Choosing N-representability conditions beyond P, Q and G: 7 electrons in 7 orbitals of the radical C=C[CH]Cl with its C2–C3 bond stretched to 1.85 Å

The radical C₃H₄Cl (SMILES C=C[CH]Cl, with its heavy atoms numbered from the left), with its C2–C3 bond stretched from 1.38 to 1.85 Å. Bond lengths in Å: C1–C2 1.36. We keep 7 electrons in 7 atom-centred combinations of ROHF/6-31G orbitals of the doublet, and freeze the other 32. They are 1 = sp(C1→C2), 2 = sp(C2→C1), 3 = sp(C2→C3), 4 = sp(C3→C2), 5 = p(C1), 6 = p(C2), 7 = p(C3).

H = Σ h_pq E_pq + ½ Σ (pq|rs)(E_pq E_rs − δ_qr E_ps), where E_pq = a_p†a_q + b_p†b_q, and a and b annihilate up and down electrons. Our bounds are for this finite model, defined by these rounded integrals, with h_pq = h_qp, (pq|rs) = (qp|rs) = (rs|pq) and all others zero. Repulsion integrals under 3 were replaced by their mean field. All energies are in millihartree.
h11 = −2716, h22 = −3068, h33 = −2966, h44 = −2528, h55 = −2318, h66 = −2771, h77 = −2090, h12 = −614, h13 = −5, h14 = −30, h23 = −123, h24 = −23, h34 = −243, h56 = −90, h57 = −6, h67 = −43
(11|11) = 825, (11|22) = 540, (11|33) = 381, (11|44) = 232, (11|55) = 610, (11|66) = 398, (11|77) = 194, (22|22) = 839, (22|33) = 620, (22|44) = 312, (22|55) = 397, (22|66) = 622, (22|77) = 245, (33|33) = 729, (33|44) = 416, (33|55) = 302, (33|66) = 580, (33|77) = 309, (44|44) = 736, (44|55) = 202, (44|66) = 321, (44|77) = 552, (55|55) = 602, (55|66) = 324, (55|77) = 174, (66|66) = 615, (66|77) = 255, (77|77) = 556
(12|12) = 15, (13|13) = 8, (15|15) = 72, (16|16) = 3, (23|23) = 60, (24|24) = 3, (25|25) = 3, (26|26) = 77, (34|34) = 10, (36|36) = 56, (47|47) = 62, (56|56) = 6
(11|12) = 21, (11|13) = −39, (11|14) = −8, (11|24) = 11, (11|34) = −9, (11|56) = −9, (11|57) = 5, (11|67) = −4, (22|12) = 23, (22|14) = −3, (22|23) = 4, (22|24) = 15, (22|34) = −20, (22|56) = −9, (22|57) = 3, (22|67) = −8, (33|12) = −5, (33|13) = 27, (33|23) = 25, (33|56) = −18, (44|13) = 17, (44|23) = 17, (44|24) = −15, (44|34) = 3, (44|56) = −5, (44|57) = 3, (55|13) = −26, (55|14) = −5, (55|23) = 4, (55|24) = 7, (55|34) = −5, (55|56) = −13, (55|57) = 4, (55|67) = −3, (66|12) = 3, (66|13) = 13, (66|23) = 3, (66|24) = 8, (66|34) = −9, (66|56) = −13, (66|67) = −5, (77|13) = 10, (77|23) = 13, (77|24) = −10, (77|34) = −5, (77|67) = −4
(12|13) = −4, (12|56) = 6, (15|16) = 6, (15|25) = 4, (15|26) = 23, (15|35) = −5, (15|36) = 6, (16|25) = 3, (16|26) = 5, (16|36) = 5, (23|24) = −7, (23|34) = 3, (25|26) = 6, (26|27) = −3, (26|35) = −4, (26|36) = 31, (26|37) = 3, (26|46) = 3, (26|47) = 6, (34|67) = 3, (35|36) = −5, (36|37) = 4, (36|47) = 13, (37|47) = 3, (46|47) = 4

How cheaply can we bound the energy E of the lowest doublet to within 0.7? The variational 2-RDM (two-electron reduced density matrix) lower bound, or bootstrap, is a semidefinite program. Its unknowns are the one- and two-body moments (expectation values), and it minimizes ⟨H⟩ under conditions that the true state meets. The moments that it finds, the minimizer, need not be those of any state. They can be taken real, and averaged over spin rotations and the changes of orbitals' signs that leave H unchanged. For an open shell, averaging over rotations makes the program smaller but the bound weaker. We start with the sum rules ⟨N⟩ = 7, ⟨E_pq N⟩ = 7⟨E_pq⟩ and ⟨S²⟩ = ¾, and with ⟨O†O⟩ ≥ 0 for every O that removes two electrons (the P condition), adds two (Q) or moves one (G). At each step we try further conditions, going on to larger ones, up to a limit, if none gains much. We shortlist them by their results, and from that list keep the cheapest that meets the target, or else the cheapest that gains at least two thirds as much as the best.

For orbital 1, say, α1 = a1†a1, β1 = b1†b1, α1′ = 1 − α1, S1 is its spin, and s1 projects on single occupation. A configuration lists the number of electrons in each orbital. The upper bound comes from a trial state, here the lowest doublet eigenvector, at −12338.88. Its main configurations, with their weights rounded down, are 1111111 23.7%, 0211111 9.2%, 2011111 9.0%, 1102111 8.1%, 1120111 5.5%, 1111201 4.9%. Numbers are computed in floating point unless they are called proved. Proved bounds are rounded outwards. Unproved energies and gains can be off by 1 in their last digit, as we round them so that they add up. Working uses the printed numbers, an expectation value given without working uses the unrounded moments, and a 0 may be a small number rounded.

Step 1. P, Q and G give −12354.41, which leaves a gap of 15.53. We show a few of the moments, rounded, in units of 10⁻³. We mostly pick ones that differ a lot from the trial state's, or that a test below depends on.
moment | meaning | trial state | minimizer
S3·S4 | spin correlation of sp(C2→C3) and sp(C3→C2) | −461 | −478
S3·S7 | spin correlation of sp(C2→C3) and p(C3) | −61 | −89
S4·S7 | spin correlation of sp(C3→C2) and p(C3) | 55 | 82
S5·S7 | spin correlation of p(C1) and p(C3) | 70 | 119
S6·S7 | spin correlation of p(C2) and p(C3) | −81 | −137
E32 | an electron from sp(C2→C1) to sp(C2→C3) | 23 | 25
E76 | an electron from p(C2) to p(C3) | 229 | 280
Against the trial state, the minimizer changes the terms of H that move no electrons by −21.8. Among the others, it saves most on moving an electron from p(C2) to p(C3) (−6.6).

Erdahl's T1 condition is ⟨O†O + OO†⟩ ≥ 0 for any sum O of products of three annihilators. The three-body terms cancel. T2 is like T1, but for products of a creator followed by two annihilators. The negative eigenvalues of the whole T1 matrix, over spin orbitals, add up to −360 in those units, with most weight on products of the orbitals 347 (9%), 567 (8%), 456 (5%) and 345 (5%). Those of T2 add up to −1668, led by 3†34 (2%), 4†34 (2%), 7†56 (2%) and 7†34 (2%).

To find the numbered tests, we scan thousands of simple inequalities at the minimizer, and pick a few that it breaks, favouring short ones with a large estimated gain.

(1) W = 5 S3·S4 − 3 S4·S7 vanishes unless sp(C3→C2) has an unpaired electron. If only orbital 3 has one too, W ≥ −15/4, and if only 7 has, W ≥ −¾. If both have, W is ½ in the quartet and −4 or 3 in the doublets. So W ≥ −4 s4.
⟨4 s4 + 5 S3·S4 − 3 S4·S7⟩ = 4(639) + 5(−478) − 3(82) = −80, which is impossible. The trial state gives 48. Mixing in 80/128 ≈ 62% of the trial state would repair it, so alone it can close at most that much of the gap.

(2) This tests the spins and occupations of sp(C2→C3), sp(C3→C2) and p(C3) with the T1 operators u = a3a4b7 and v = b3a4a7, writing (u,v) for ⟨u†v + vu†⟩.
(u,u) = ⟨α3α4β7 + α3′α4′β7′⟩ = ⟨1 − α3 − α4 − β7 + α3α4 + α3β7 + α4β7⟩ = 1000 − 468 − 532 − 502 + 1 + 271 + 233 = 3
(v,v) = ⟨β3α4α7 + β3′α4′α7′⟩ = ⟨1 − β3 − α4 − α7 + β3α4 + β3α7 + α4α7⟩ = 1000 − 468 − 532 − 502 + 319 + 271 + 288 = 376
(u,v) = ⟨−a3†b7†b3a7⟩ = −60
For O = 7u + v, (O,O) = 49(3) + 376 + 14(−60) = −317, which is impossible. The trial state gives 72.

Braces limit O to some orbitals. Three sets in braces give the orbitals for each of O's three factors. Doublet or quartet limits O to that spin. We can ask that a few orbitals have a positive reduced density matrix, with only the electron numbers and spins that the other orbitals can complete. Its higher moments are new unknowns, shared with any other condition on those orbitals.
A condition's cost is its number of Lagrange multipliers: one for an equation or inequality, and r(r + 1)/2 for each spin block with r rows, which makes 3724 for P, Q and G. Its least eigenvalue is that of its matrix at the current minimizer, in the moments' units, with a row for each distinct product of operators. Its gain is the rise in the bound when we add it and solve again. A density matrix has a row for each allowed state. Higher moments are chosen to make the least eigenvalue as large as possible, even where kept conditions share them.
To search for good orbitals for a type of condition, we estimate the gains of many choices, solve with up to three of the most promising, and list the best. Other candidates may just take the orbitals of a numbered test. In all we solve with 14 conditions, and list 6.
condition | cost | least eigenvalue | gain
(1) alone | 1 | – | 1.17
T2 on {3,4}†{7}{3,4} | 46 | −14 | 2.56
density matrix of {3,4,7} | 105 | −1.1 | 3.07
doublet T2 on {3,4}†{3,4}{5,7} | 136 | −16 | 1.91
quartet T2 on {3,4,6,7} | 300 | −7.7 | 1.49
T1 on {4,6}{4,7}{2,3,4,5,7} | 433 | −14 | 3.80
We keep T2 on {3,4}†{7}{3,4}, and the gap falls to 12.97.

Step 2. The unit is now 10⁻⁴.
moment | meaning | trial state | minimizer
S1·S6 | spin correlation of sp(C1→C2) and p(C2) | −244 | −334
S5·S7 | spin correlation of p(C1) and p(C3) | 698 | 1210
S6·S7 | spin correlation of p(C2) and p(C3) | −811 | −1474
E76 | an electron from p(C2) to p(C3) | 2294 | 2896
E65E76 | electrons from p(C1) to p(C2) and from p(C2) to p(C3) | 1885 | 2297

The negative eigenvalues of T1 add up to −3289, led by 567 (9%), 345 (5%), 456 (4%) and 347 (4%). Those of T2 add up to −14431, led by 5†56 (3%), 7†56 (3%), 6†56 (2%) and 5†57 (2%).

(3) X = α1 + α2 + α6 − 1 takes integer values, so X(X − 1) ≥ 0.
⟨½X(X − 1)⟩ = ⟨1 − α1 − α2 − α6 + α1α2 + α1α6 + α2α6⟩ = −6, which is impossible. The trial state gives 6. So alone it can close at most 6/12 ≈ 50% of the gap.

(4) This tests the amplitude for moving an electron from p(C1) to p(C3) with the T1 operators u = a6a7b7 and v = a5a6b7.
(u,u) = ⟨α6α7β7 + α6′α7′β7′⟩ = ⟨1 − α6 − α7 − β7 + α6α7 + α6β7 + α7β7⟩ = 77
(v,v) = ⟨α5α6β7 + α5′α6′β7′⟩ = ⟨1 − α5 − α6 − β7 + α5α6 + α5β7 + α6β7⟩ = 184
(u,v) = ⟨a7†a5 − a7†a5α6 − a7†a5β7⟩ = 158
For O = 3u − 2v, (O,O) = 9(77) + 4(184) − 12(158) = −467, which is impossible. The trial state gives 161.

T2′ extends T2 by letting each of its two squares add its own single annihilators, on any of the same orbitals, to O.
We solve with 24 conditions, and list 12.
condition | cost | least eigenvalue | gain
(3) alone | 1 | – | 0.07
density matrix of {5,6,7} | 105 | −13 | 0.58
quartet T2 on {1,2,3,6} | 300 | −15 | 0.67
density matrices of all pairs | 315 | −2.7 | 0.05
doublet T2 on {1,3,4}†{5,6,7}{5,6,7} | 378 | −87 | 1.51
density matrices of {1,2,6}, {1,3,4}, {2,3,4} and {5,6,7} | 420 | −13 | 1.68
T1 on {4,6}{4,7}{2,3,4,5,7} | 433 | −111 | 1.24
T2 on {3,4,5,7}†{5,6}{6,7} | 484 | −100 | 0.97
T1 on {3,6}{4,5,7}{3,4,5,6,7} | 510 | −128 | 2.07
doublet T2 on {1,3,4,5,7}†{6,7}{5,6,7} | 820 | −101 | 1.45
T1 on {3,4,5,6,7} | 875 | −137 | 2.83
T2′ on {5,6,7}†{2,3}{1,3,4} | 1248 | −81 | 1.44
We keep T1 on {3,6}{4,5,7}{3,4,5,6,7}, and the gap falls to 10.90.

Step 3.
moment | meaning | trial state | minimizer
S1·S2 | spin correlation of sp(C1→C2) and sp(C2→C1) | −4124 | −4196
S2·S7 | spin correlation of sp(C2→C1) and p(C3) | −62 | 73
S5·S7 | spin correlation of p(C1) and p(C3) | 698 | 983
S6·S7 | spin correlation of p(C2) and p(C3) | −811 | −1228
E76 | an electron from p(C2) to p(C3) | 2294 | 2703

The negative eigenvalues of T1 add up to −2133, led by 126 (5%), 127 (5%), 125 (5%) and 123 (4%). Those of T2 add up to −9276, led by 3†12 (2%), 4†12 (2%), 6†12 (2%) and 7†12 (1%).

(5) X = α1 + α2 − α7 takes integer values, so X(X − 1) ≥ 0.
⟨½X(X − 1)⟩ = ⟨α7 + α1α2 − α1α7 − α2α7⟩ = 5003 + 10 − 2479 − 2553 = −19, which is impossible. The trial state gives 13.9.

We solve with 26 conditions, and list 12. From a long list like this one we also drop some at random, but never the best of all.
condition | cost | least eigenvalue | gain
(5) for every choice of orbitals | 105 | – | 0.20
density matrix of {1,2,7} | 105 | −4.7 | 0.30
quartet T2 on {1,2,3,6} | 300 | −16 | 0.66
density matrices of all pairs | 315 | −1.1 | 0.02
T2 on {5,6,7}†{1,4}{2,3} | 378 | −55 | 0.85
T1 on {3,4,5,6,7} | 875 | −50 | 0.76
doublet T2 on {5,6,7}†{1,2,3}{2,3,4} | 903 | −64 | 1.71
density matrix of {1,2,3,6} | 943 | −0.62 | 2.35
T1 on {1,3,7}{1,2,3,7}{1,2,4,6} | 1312 | −54 | 1.67
T1 on {1,2,3,5,6,7} | 2695 | −62 | 3.28
T2′ on {1,2,5,7}†{1,2}{2,3,6,7} | 3034 | −54 | 1.31
T1 on {2,3,4}{2,3,6,7}{1,2,3,4,5,6} | 3256 | −60 | 3.47
We keep the density matrix of {1,2,3,6}, and the gap falls to 8.55.

Step 4.
moment | meaning | trial state | minimizer
S1·S2 | spin correlation of sp(C1→C2) and sp(C2→C1) | −4124 | −4163
S2·S7 | spin correlation of sp(C2→C1) and p(C3) | −62 | 63
S4·S6 | spin correlation of sp(C3→C2) and p(C2) | −307 | −403
S6·S7 | spin correlation of p(C2) and p(C3) | −811 | −1056
E76 | an electron from p(C2) to p(C3) | 2294 | 2674
Against the trial state, the minimizer changes the terms of H that move no electrons by −10.9. Among the others, it saves most on moving an electron from p(C2) to p(C3) (−5.0), then an electron from sp(C2→C1) to sp(C2→C3) (−2.1).

The negative eigenvalues of T1 add up to −1911, led by 127 (5%), 456 (5%), 567 (4%) and 125 (4%). Those of T2 add up to −8451, led by 5†56 (2%), 6†56 (2%), 7†56 (2%) and 6†25 (2%).

(6) X = β5 + β6 + β7 − α3 − α4 takes integer values, so X(X − 1) ≥ 0.
⟨½X(X − 1)⟩ = ⟨α3 + α4 + α3α4 − α3β5 − α3β6 − α3β7 − α4β5 − α4β6 − α4β7 + β5β6 + β5β7 + β6β7⟩ = 4667 + 5355 + 44 − 2502 − 2110 − 2621 − 2526 − 2888 − 2421 + 192 + 2753 + 2040 = −17, which is impossible. The trial state gives 18.1. So alone it can close at most 17/35.1 ≈ 48% of the gap.

(7) This tests the spins and occupations of sp(C1→C2), sp(C2→C1) and p(C3) with the T1 operators u = a1a2b7, v = a1a2b5, w = a1b2a7 and x = b1a2a7.
(u,u) = ⟨α1α2β7 + α1′α2′β7′⟩ = ⟨1 − α1 − α2 − β7 + α1α2 + α1β7 + α2β7⟩ = −7, which is already impossible
(v,v) = ⟨α1α2β5 + α1′α2′β5′⟩ = ⟨1 − α1 − α2 − β5 + α1α2 + α1β5 + α2β5⟩ = 16
(w,w) = ⟨α1β2α7 + α1′β2′α7′⟩ = ⟨1 − α1 − β2 − α7 + α1β2 + α1α7 + β2α7⟩ = 2782
(x,x) = ⟨β1α2α7 + β1′α2′α7′⟩ = ⟨1 − β1 − α2 − α7 + β1α2 + β1α7 + α2α7⟩ = 2811
(u,v) = ⟨−b7†b5 + b7†b5α1 + b7†b5α2⟩ = 10
(u,w) = ⟨−a2†b7†b2a7⟩ = 42
(u,x) = ⟨−a1†b7†b1a7⟩ = 13
(v,w) = ⟨−a7†b2†b5a2⟩ = 4
(v,x) = ⟨−a7†b1†b5a1⟩ = −12
(w,x) = ⟨−a1†b2†b1a2⟩ = −2776
For O = 3u − v − w − x, (O,O) = 9(−7) + 16 + 2782 + 2811 − 6(10) − 6(42) − 6(13) + 2(4) + 2(−12) + 2(−2776) = −412, which is impossible. The trial state gives 184.

We solve with 16 conditions, and list 10.
condition | cost | least eigenvalue | gain
(6) alone | 1 | – | 0.10
T1 on {1,2,5,7} | 220 | −40 | 0.29
density matrices of all pairs | 315 | −0.36 | 0.00
density matrix of {1,2,4,7} | 943 | −1.2 | 0.57
quartet T2 on {3,4,5,6,7} | 1275 | −42 | 0.50
doublet T2 on {1,3,4,5,6}†{6,7}{2,3,5,6,7} | 3240 | −60 | 0.96
T1 on {2,3,4}{2,3,6,7}{1,2,3,4,5,6} | 3256 | −51 | 2.04
quartet T2 on {2,3,4,5,6,7} | 4095 | −50 | 0.99
all of T1 | 6958 | −73 | 4.50
quartet T2 on {1,2,3,4,5,6}†{1,3,4,5,6,7}{2,3,4,5,6,7} | 8001 | −39 | 1.46
We keep all of T1, and the gap falls to 4.05.

Step 5.
moment | meaning | trial state | minimizer
S2·S7 | spin correlation of sp(C2→C1) and p(C3) | −62 | −20
S3·S7 | spin correlation of sp(C2→C3) and p(C3) | −613 | −686
S4·S7 | spin correlation of sp(C3→C2) and p(C3) | 546 | 596
E32 | an electron from sp(C2→C1) to sp(C2→C3) | 232 | 255
E76 | an electron from p(C2) to p(C3) | 2294 | 2443

The whole T1 matrix has hardly any negative part. The negative eigenvalues of T2 add up to −574, led by 4†47 (3%), 7†56 (3%), 3†37 (3%) and 7†34 (3%).

We solve with 10 conditions, and list 8.
condition | cost | least eigenvalue | gain
density matrices of all pairs | 315 | 0.18 | 0.00
density matrix of {3,4,6,7} | 943 | −0.51 | 0.90
T2 on {5,6,7}†{1,2,3,4}{1,2,3,4} | 1347 | −12 | 0.07
density matrices of {3,4,5,7} and {3,4,6,7} | 1886 | −0.51 | 1.02
T1 on {2,3,4}{2,3,6,7}{1,2,3,4,5,6} | 3256 | 0.36 | 0.00
quartet T2 | 10878 | −7.4 | 0.11
T2 on {1,2,3,4,5,6,7}†{3,4,6,7}{3,4,5,6,7} | 16681 | −12 | 0.24
T2′ on {2,3,4,5,6,7} | 30201 | −57 | 1.95
The last addition has cut the gain of T1 on {2,3,4}{2,3,6,7}{1,2,3,4,5,6} from 2.04 to 0.00. We keep T2′ on {2,3,4,5,6,7}, and the gap falls to 2.10.

Step 6.
moment | meaning | trial state | minimizer
S1·S3 | spin correlation of sp(C1→C2) and sp(C2→C3) | −91 | −111
S5·S7 | spin correlation of p(C1) and p(C3) | 698 | 747
S6·S7 | spin correlation of p(C2) and p(C3) | −811 | −898
E32 | an electron from sp(C2→C1) to sp(C2→C3) | 232 | 252
E76 | an electron from p(C2) to p(C3) | 2294 | 2417

The negative eigenvalues of T2 add up to −232, led by 5†12 (6%), 6†12 (4%), 3†12 (3%) and 1†15 (3%).

We solve with 5 conditions, and list 4.
condition | cost | least eigenvalue | gain
density matrices of all pairs | 315 | 0.83 | 0.00
density matrix of {1,2,3,5} | 943 | −0.05 | 0.28
density matrices of {3,4,5,7} and {3,4,6,7} | 1886 | −0.11 | 0.16
doublet T2 on {1,2,3,4,5,6}†{1,2,4}{1,2,3,4,5,6} | 13203 | −4.1 | 0.03
We keep the density matrix of {1,2,3,5}, and the gap falls to 1.82.

Step 7.
moment | meaning | trial state | minimizer
S2·S7 | spin correlation of sp(C2→C1) and p(C3) | −62 | −98
S5·S7 | spin correlation of p(C1) and p(C3) | 698 | 747
S6·S7 | spin correlation of p(C2) and p(C3) | −811 | −889
E32 | an electron from sp(C2→C1) to sp(C2→C3) | 232 | 246
E76 | an electron from p(C2) to p(C3) | 2294 | 2405
Against the trial state, the minimizer changes the terms of H that move no electrons by −3.42. Among the others, it saves most on moving an electron from p(C2) to p(C3) (−1.46), then an electron from sp(C2→C1) to sp(C2→C3) (−0.56).

The negative eigenvalues of T2 add up to −164, led by 6†12 (5%), 7†34 (4%), 4†77 (4%) and 5†12 (3%).

condition | cost | least eigenvalue | gain
density matrices of all pairs | 315 | 0.82 | 0.00
T2 on {1,2,3,4,5,6,7}†{2,3,5,6,7}{1,2,3,5,6,7} | 35700 | −6.6 | 0.07
doublet T2 | 58996 | −9.8 | 0.25
We keep doublet T2, and the gap falls to 1.57.

We stop here, as the conditions have grown too costly.

These seven additions cost 98597, and fall short of the target. Leaving out each addition in turn would lose 0.00, 0.00, 0.05, 0.02, 0.97, 0.14 and 0.25. For comparison, P, Q and G would leave 4.17 with all of T1 at a cost of 6958, or 0.72 with all of T2′ at a cost of 74781.

For the member of the multiplet with Sz = S, which S₊ annihilates, instead of the average over rotations, P, Q and G alone would cost 10675 and leave an energy gap of 8.69.

For the conditions that we kept, the Lagrange multipliers write H as a constant plus terms with nonnegative expectation values (a sum-of-squares certificate, too long to print). Rounding them and the trial state, checking in exact arithmetic and rounding the result outwards proves −12340.46 ≤ E ≤ −12338.87.
Evaluating the certificate in the trial state shows where the remaining gap is, rounded so as to add up: 0.03 in P, 0.03 in Q, 0.32 in G, 0.05 in the density matrix of {1,2,3,6}, 0.11 in all of T1, 0.44 in T2′ on {2,3,4,5,6,7}, 0.08 in the density matrix of {1,2,3,5} and 0.51 in doublet T2. The other conditions have under 0.01 each.